Onsager's lower bound for Tl¹⁹⁺

The thallium ion Tl¹⁹⁺ has 62 electrons and a fixed nucleus, with H = Σᵢ(−½∇ᵢ² − 81/rᵢ) + W (continuum, nonrelativistic, atomic units), where W sums 1/rᵢⱼ over 1891 pairs. Bound its lowest energy E by replacing W with a one-electron potential.

Bounds are rounded outwards (lower ones down, upper ones up). Gaps and percentages come from the printed numbers.

The Hartree–Fock determinant [Kr] 4d¹⁰ 4f¹⁴ 5s² ¹S gives E ≤ −18831. Its repulsion, 6166, is a spherical Hartree energy of 6503 less X = 337 for exchange and self-interaction. Dropping W leaves hydrogenic shells with 2, 8, 18, 32 and 2 electrons, so E ≥ −81²(2/2 + 8/8 + 18/18 + 32/32 + 2/50) ≥ −26507.

Smear each electron into a unit cloud ∝ exp(−|x − xᵢ|²/s²). By Newton's theorem two clouds repel by at most 1/rᵢⱼ, and the 62 clouds minus any screening charge σ have positive Coulomb energy, a square that we drop. If σ is a sum of Gaussians with charges q and radii a,

W ≥ Σᵢu(rᵢ) − D,  u(r) = Σq erf(r/√(a² + s²))/r − 1/(√(2π)s),  D = ΣΣqq′/√(π(a² + a′²)).

The electrons are now independent, so E is at least the sum of the 62 lowest levels of −½∇² − 81/r + u, less D. One Gaussian, with q = 51.2, a = 0.19 and s = 0.055, makes u = 51.2 erf(r/√0.039125)/r − 1/(0.055√(2π)) and D = 51.2²/(0.19√(2π)) ≤ 5504.23. Sturm counts bound the levels from below, per electron: 1s² −2996.81, 2s² −550.31, 2p⁶ −546.18, 3s² −143.54, 3p⁶ −137.19, 3d¹⁰ −123.09, 4s² −58.96, 4p⁶ −55.52, 4d¹⁰ −48.29, 4f¹⁴ −36.89, 5s² −35.70, so E ≥ −14234.24 − 5504.23 ≥ −19739.

Mean radii run from 0.019 to 0.87, so let each electron take, at each r, the allowed s that makes u largest. Each row refits the parameters (the first four rows start from the later ones), and its gap is measured from −18831.

Gaussians in σ | total charge | allowed widths | E ≥ | gap | gap/X | seconds
1 | 51.2 | 0.055 | −19739 | 908 | 2.69 | 0.6
4 | 61.7 | 0.045 | −19445 | 614 | 1.82 | 0.6
4 | 61.8 | 0.027, 0.084 | −19251 | 420 | 1.25 | 0.9
5 | 61.82 | 0.021, 0.048, 0.11 | −19202 | 371 | 1.10 | 1
1 | 50.7 | all | −19571 | 740 | 2.20 | 0.4
2 | 59.8 | all | −19189 | 358 | 1.06 | 0.5
3 | 61 | all | −19159 | 328 | 0.973 | 1
4 | 61.4 | all | −19156 | 325 | 0.964 | 2
5 | 61.9 | all | −19155 | 324 | 0.961 | 2

Of the first row's gap, more Gaussians alone remove 32%, free widths alone 19%, and both 64%.

With the single width 0.045, (q, a) = (5.7, 0.056), (15.7, 0.12), (24.8, 0.32), (15.5, 0.47) gives D ≤ 6100.24 and, per electron, the lower bounds 1s² −2941.87, 2s² −519.46, 2p⁶ −509.37, 3s² −138.59, 3p⁶ −131.11, 3d¹⁰ −114.20, 4s² −47.61, 4p⁶ −44.09, 4d¹⁰ −36.93, 4f¹⁴ −27.05, 5s² −25.80, so E ≥ −13344.08 − 6100.24 ≥ −19445.

The last row's (q, a) = (1.5, 0.017), (5.3, 0.048), (14.1, 0.12), (25.1, 0.3), (15.9, 0.49) gives D ≤ 6421.03 (the unrounded sum of self-energies near 52.8, 233, 661, 838, 206 and cross terms near 176, 197, 141, 54.9, 652, 494, 193, 1236, 501, 784). At a few radii, with one term for each Gaussian and the smeared electron's self-energy last, adding the terms as rounded:

r | best s | u(r) | screened charge 81 − ru
0.01 | 0.013 | 74 + 119 + 132 + 94 + 37 − 31 = 425 | 76.8
0.03 | 0.018 | 46 + 105 + 128 + 94 + 37 − 22 = 388 | 69.4
0.1 | 0.038 | 15.0 + 51.9 + 104.2 + 90.4 + 36.0 − 10.5 = 287.0 | 52.3
0.3 | 0.090 | 5.0 + 17.7 + 46.8 + 69.0 + 32.1 − 4.4 = 166.2 | 31.1
1 | 0.36 | 1.50 + 5.30 + 14.10 + 25.04 + 15.58 − 1.11 = 60.41 | 20.6

Its lowest levels, beside those of the bare nucleus:

subshell | electrons | −81²/2n² | level ≥ | running sum
1s | 2 | −3281 | −2872.24 | −5744.48
2s | 2 | −820 | −500.68 | −6745.84
2p | 6 | −820 | −484.23 | −9651.22
3s | 2 | −365 | −132.58 | −9916.38
3p | 6 | −365 | −124.44 | −10663.02
3d | 10 | −365 | −108.85 | −11751.52
4s | 2 | −205 | −42.24 | −11836.00
4p | 6 | −205 | −38.58 | −12067.48
4d | 10 | −205 | −31.70 | −12384.48
4f | 14 | −205 | −22.28 | −12696.40
5s | 2 | −131 | −18.74 | −12733.88

So E ≥ −12733.88 − 6421.03 ≥ −19155, and the gap of 324 is 1.7% of the upper bound's size and 5.3% of the repulsion. Deleting each Gaussian in turn, without refitting, costs 51, 299, 921, 1020 and 227.

Evaluating each step in the determinant splits the gap (uncertified):

source | first row | last row
smearing | 386 | 141
square: clouds about their mean | 236 | 179
square: that mean minus σ | 238 | 1
the rest: orbital relaxation, mesh and rounding | 48 | 3

The hole energy, u minus the potential of σ, stands in for exchange. Per electron:

orbital | ⟨r⟩ | s there | exchange | hole energy | ratio
1s | 0.019 | 0.015 | −28.4 | −43.4 | 1.5
2s | 0.079 | 0.032 | −11.7 | −20.4 | 1.7
2p | 0.066 | 0.029 | −11.7 | −22.6 | 1.9
3s | 0.20 | 0.064 | −5.93 | −10.8 | 1.8
3p | 0.19 | 0.061 | −5.79 | −11.3 | 2.0
3d | 0.16 | 0.054 | −5.63 | −11.9 | 2.1
4s | 0.43 | 0.12 | −3.12 | −5.64 | 1.8
4p | 0.43 | 0.12 | −2.96 | −5.67 | 1.9
4d | 0.44 | 0.13 | −2.68 | −5.57 | 2.1
4f | 0.44 | 0.13 | −2.26 | −5.29 | 2.3
5s | 0.87 | 0.30 | −0.841 | −2.43 | 2.9

Summed over the determinant's electrons, hole energies overshoot exchange by 30, 83, 106, 93 and 3.2 in shells n = 1, 2, 3, 4 and 5. The gap is 18 times the 5s orbital's binding energy, 17.8, far too coarse for ionization energies.